Classical spins with compass and single-ion terms on the bcc lattice, with J₁, K₂, J₃ and A

The infinite bcc lattice consists of the integer points (x, y, z) with all three coordinates even or all odd, with metric R² = x² + y² + z². Each site has a classical unit vector S in three dimensions, and each pair of class 1 has the energy J₁ S·S′, each pair of class 2 has the energy K₂(n·S)(n·S′) and each pair of class 3 has the energy J₃ S·S′. For the separation (x, y, z) from S to S′, n is the shortest integer vector along it. Each site adds A S_z².

class | R² | example | pairs per site
1 | 3 | (0,0,0) to (1,1,1) | 4
2 | 4 | (0,0,0) to (2,0,0) | 3
3 | 8 | (0,0,0) to (2,2,0) | 6

Bound the ground-state energy per site, E₀, for (J₁, K₂, J₃, A) = (−1, −1, 1, −1), (2, −1, 2, 3), (4, −1, −2, −1) and (1, −2, 2, 1).

Decimal bounds are rounded outwards (lower ones down, upper ones up). Gaps come from the printed bounds.

The Luttinger–Tisza method relaxes |S| = 1 on every site to ⟨|S|²⟩ = 1 on average. The energy is then a quadratic form in Fourier modes, so E₀ ≥ min λ(k), where λ is the lowest eigenvalue of Λ = ½ Σ M e^(ik·r), summed over the separations r, with M the matrix of a bond S·MS′ (and twice the single-ion matrix at r = 0). Here k·r = ux + vy + wz. The nonzero upper entries are
Λ(x,x) = 4J₁ cos u cos v cos w + K₂ cos 2u + 2J₃(cos 2u cos 2v + cos 2u cos 2w + cos 2v cos 2w)
Λ(y,y) = 4J₁ cos u cos v cos w + K₂ cos 2v + 2J₃(cos 2u cos 2v + cos 2u cos 2w + cos 2v cos 2w)
Λ(z,z) = 4J₁ cos u cos v cos w + K₂ cos 2w + 2J₃(cos 2u cos 2v + cos 2u cos 2w + cos 2v cos 2w) + A

Symmetric points of the zone, with some exact eigenvalues, are:
k₁ = (0°, 0°, 0°): 4J₁ + K₂ + 6J₃ (×2), 4J₁ + K₂ + 6J₃ + A
k₂ = (180°, 0°, 0°): K₂ + 6J₃ − 4J₁ (×2), K₂ + 6J₃ + A − 4J₁
k₃ = (90°, 90°, 0°): −K₂ − 2J₃ (×2), K₂ − 2J₃ + A
k₄ = (90°, 0°, 90°): −K₂ − 2J₃, A − K₂ − 2J₃, K₂ − 2J₃
k₅ = (90°, 90°, 90°): 6J₃ − K₂ (×2), 6J₃ + A − K₂

For (−1, −1, 1, −1), the largest singular value of M is 1 in class 1, 1 in class 2 and 1 in class 3, and the single-ion term is at least −1, so term by term E₀ ≥ −4·1 − 3·1 − 6·1 − 1 = −14.
In floating point, λ = 0, 8, −4, −3, 6 at the symmetric points. The least found is −9/2, at k = (60°, 60°, 0°). A grid of N steps along each reciprocal period misses at most B(2π/N)²/8, where B sums bounds on Λ's second derivatives in those phases. With B = 33, the grids N = 8, 64, 1024 (refined only where needed, in interval arithmetic) have the least λ = −4.4142, −4.5000, −9/2, and so prove E₀ ≥ −7.0, −4.540, −4.5002, in 4 s. The eigenvector there is linearly polarized.
Noncoplanar spins, optimized in the 27-site cell with periods (3,3,3), (3,−3,3), (−3,3,3) (directions not listed), have energies per site, coupling by coupling, of (−1.2901, −0.9878, −0.7721, −0.9508) and E ≤ −4.0008. So −4.5002 ≤ E₀ ≤ −4.0008. Relative to the size of the upper bound, the gaps were 250% (terms) and 12% (Luttinger–Tisza).

For (2, −1, 2, 3), the largest singular value of M is 2 in class 1, 1 in class 2 and 2 in class 3, and the single-ion term is at least 0, so term by term E₀ ≥ −4·2 − 3·1 − 6·2 = −23.
Here λ = 19, 3, −3, −5, 13 at the symmetric points. The least found is −6, at k = (15°, 0°, 105°). With B = 63, the grids N = 8, 64, 512 have the least λ = −5.8284, −6.0000, −6, and so prove E₀ ≥ −10.7, −6.076, −6.0012, in 5 s.
Coplanar spins, optimized in the 7-site cell with periods (2,0,0), (0,2,0), (1,1,7) (directions not listed), have energies (−1.78017, −1, −3.20775, 0) and E ≤ −5.9879. Coplanar spins at azimuth k·r on the site at r, with k = (0°, 0°, 104.5°), all at polar angle 90° (as whenever none is given), turning right-handedly about (0,0,1) and averaged over a common phase, have energies (−2.003040, −1, −2.996958, 0) and E ≤ −5.9999. So −6.0012 ≤ E₀ ≤ −5.9999. The gaps were 283% (terms) and 0.022% (Luttinger–Tisza, all from the grid and rounding).

For (4, −1, −2, −1), the largest singular value of M is 4 in class 1, 1 in class 2 and 2 in class 3, and the single-ion term is at least −1, so term by term E₀ ≥ −4·4 − 3·1 − 6·2 − 1 = −32.
Here λ = 2, −30, 2, 3, −12 at the symmetric points. The least found is −30, at k₂. With B = 75, the grids N = 8, 64, 8192 each have the least λ = −30, and so prove E₀ ≥ −35.8, −30.091, −30.0001.
Collinear spins with periods (2,0,0), (0,2,0), (0,0,2), pointing along [0,0,−1] at (0,0,0); [0,0,1] at (1,1,1), have energies (−16, −1, −12, −1) and E = −30. So −30.0001 ≤ E₀ ≤ −30. The gaps were 6.7% (terms) and 0.00033% (Luttinger–Tisza, all from the grid and rounding).

For (1, −2, 2, 1), the largest singular value of M is 1 in class 1, 2 in class 2 and 2 in class 3, and the single-ion term is at least 0, so term by term E₀ ≥ −4·1 − 3·2 − 6·2 = −22.
Here λ = 14, 6, −5, −6, 14 at the symmetric points. The least found is −25/4, at k = (44.9°, 0°, 100.2°). With B = 60, the grids N = 8, 64, 512 have the least λ = −6.2426, −6.2500, −25/4, and so prove E₀ ≥ −10.9, −6.323, −6.2512, in 5 s.
Coplanar spins, optimized in the 7-site cell with periods (2,0,0), (0,2,0), (1,1,7) (directions not listed), have energies (−0.89008, −2, −3.20775, 0) and E ≤ −6.0978. Coplanar spins with k = (0°, 0°, 97.2°), turning right-handedly about (0,0,1) and averaged over a common phase, have energies (−0.501333, −2, −3.748665, 0) and E ≤ −6.2499. So −6.2512 ≤ E₀ ≤ −6.2499. The gaps were 252% (terms) and 0.021% (Luttinger–Tisza, all from the grid and rounding).